Sums of squares for the gap of an AKLT chain with biaxial anisotropy

On an infinite chain with the Cartesian spin-1 states |x⟩, |y⟩, |z⟩, Ω has amplitudes ⋯A(s₁)A(s₂)⋯, where
A(x) = [[0,1], [1,0]]
A(y) = [[0,5], [−5,0]]
A(z) = [[6,0], [0,−6]]
In H = Σhᵢ, each h projects 2 adjacent sites on the kernel of their density matrix in Ω. Bound the bulk gap Δ.

All bounds are rounded outwards (lower ones down, upper ones up). The percentage width comes from the printed bounds, as does the factor after “at least”, which is rounded down.

The entries of A(s₁)A(s₂) give the 2-site states that occur in Ω:
(1,1): |xx⟩ − 5|xy⟩ + 5|yx⟩ − 25|yy⟩ + 36|zz⟩
(1,2): −6|xz⟩ − 30|yz⟩ + 6|zx⟩ + 30|zy⟩
(2,1): 6|xz⟩ − 30|yz⟩ − 6|zx⟩ + 30|zy⟩
(2,2): |xx⟩ + 5|xy⟩ − 5|yx⟩ − 25|yy⟩ + 36|zz⟩
They span 4 of 9 dimensions. Products of length 2 span all 2×2 matrices and 3 sites have exactly 4 zero-energy states. So on any longer stretch those differ only by their end indices, and Ω is the infinite chain's only one. The range of h, split into the parts P that it does not mix, is the orthogonal complement, spanned by these orthogonal vectors (squared norms in brackets):
P₁: φ₁ = 3|xx⟩ + 3|yy⟩ + 2|zz⟩ (22); φ₂ = 79|xx⟩ − 53|yy⟩ − 39|zz⟩ (10571)
P₂: φ₃ = |xy⟩ + |yx⟩ (2)
P₃: φ₄ = |xz⟩ + |zx⟩ (2)
P₄: φ₅ = |yz⟩ + |zy⟩ (2)

The transfer map E(X) = ΣA(s)XA(s)ᵀ is [[36,26], [26,36]] on X₁₁,X₂₂ and [[−36,−24], [−24,−36]] on X₁₂,X₂₁. From (x + 60)(x + 12)(x − 10)(x − 62) = 0 its top eigenvalue is λ = 62, with left eigenvector L = diag(1, 1) and right R = diag(1, 1). The next in modulus is −60, so the correlation length is 30.5.

Upper bound. Superpose, with phases zˣ = e^(ikx), the states in which site x has B in place of A, where B(x) = 0, B(y) = 4e₁₁ − e₂₂, B(z) = 3e₁₂ − 3e₂₁ in matrix units eᵢⱼ. A term of H feels only the copies with B under it, and each φ contributes:
φ | N = ⟨φ|BA + zAB⟩ | tr(N†LNR)/‖φ‖²
φ₁ | (24+21z)e₁₂ + (−21−24z)e₂₁ | 1017/11 + (1008/11) cos k
φ₂ | (−358−437z)e₁₂ + (437+358z)e₂₁ | 60.3790 + 59.1982 cos k
φ₃ | (4−z)e₁₂ + (−1+4z)e₂₁ | 17 − 8 cos k
φ₄ | (3−3z)e₁₁ + (−3+3z)e₂₂ | 18 − 18 cos k
φ₅ | (9+9z)e₁₁ + (−9−9z)e₂₂ | 162 + 162 cos k
The sum 349.834 + 286.835 cos k, over λ²tr(LR) = 7688, is the energy per site: 0.008194 at k = π. Copies 0,1,2,3 sites apart overlap by 35/124, −437/1922, 0.231, −0.226, and the Fourier sum of all overlaps is the squared norm per site, 61/4. So Δ ≤ 0.000538. The single mode Σₓe^(ikx)(Oₓ − ⟨O⟩)Ω with O = |z⟩⟨y| and k = π gives 0.0214. Optimizing B on 1, 2, 3, 4, 5 sites (8, 24, 72, 216, 648 parameters, 2 s) gives Δ ≤ 0.0005374, 0.0005374, 0.0005374, 0.0005374, 0.0005374 at k = π.

Lower bounds. Let εₘ be the least nonzero level of m consecutive terms with open ends. Terms more than 1 apart commute, so their products are ≥ 0, and ‖h‖ ≤ 1. Squaring the block and adding its translates, as Knabe did, then gives Δ ≥ (mεₘ − 1)/(m − 1), which no length below makes positive. More flexibly, a semidefinite program makes Σᵢⱼhᵢhⱼ/(m − |i − j|) − γΣhᵢ/m + Y⊗1 − 1⊗Y ≥ 0 on the block, where Y acts on the excited states of m − 1 terms, within each class of strings that they connect. Over all translates Y cancels and only distant products are missing, so H² ≥ γH and Δ ≥ γ.
m | largest matrix | εₘ ≥ | unknowns in Y | γ | seconds
2 | 7 | 1/2 | 6 | none | 0.01
3 | 21 | 0.2931 | 78 | 0.000443 | 0.04
4 | 61 | 0.1913 | 780 | 0.000520 | 0.5
5 | 183 | 0.1344 | 7260 | 0.0005347 | 65

What mattered at m = 4. Each version of that inequality is limited by a worst block state (uncertified), whose products at distance 0, 1, … add up to about the best γ, in units of its energy. With Y = 0 it has 14, 36, 36, 14% of its energy on successive terms, whereas Y forces equal shares.
version | % of its energy in the leading parts of h | products by distance | γ
Y = 0 | P₁: 40, P₃: 34, P₂: 26 | 1.000, −1.078, 0.0001, ≈0 | none
no products beyond distance 1 | P₁: 40, P₃: 36, P₂: 24, the rest: <1 | 1.0000, −0.9996 | 0.000400
full | P₃: 59, P₂: 41, the rest: <1 | 1.0000, −0.9995, ≈0, ≈0 | 0.000520
The best trial state puts 3, 40, 57, ≈0% of its energy in P₁, P₂, P₃, P₄.

So 0.0005347 ≤ Δ ≤ 0.0005374, a width of 0.50% of the upper bound. The level ε₅ exceeds Δ by a factor of at least 250. A ring of 9 sites has gap 0.0608 (uncertified), but these bounds are for the infinite chain.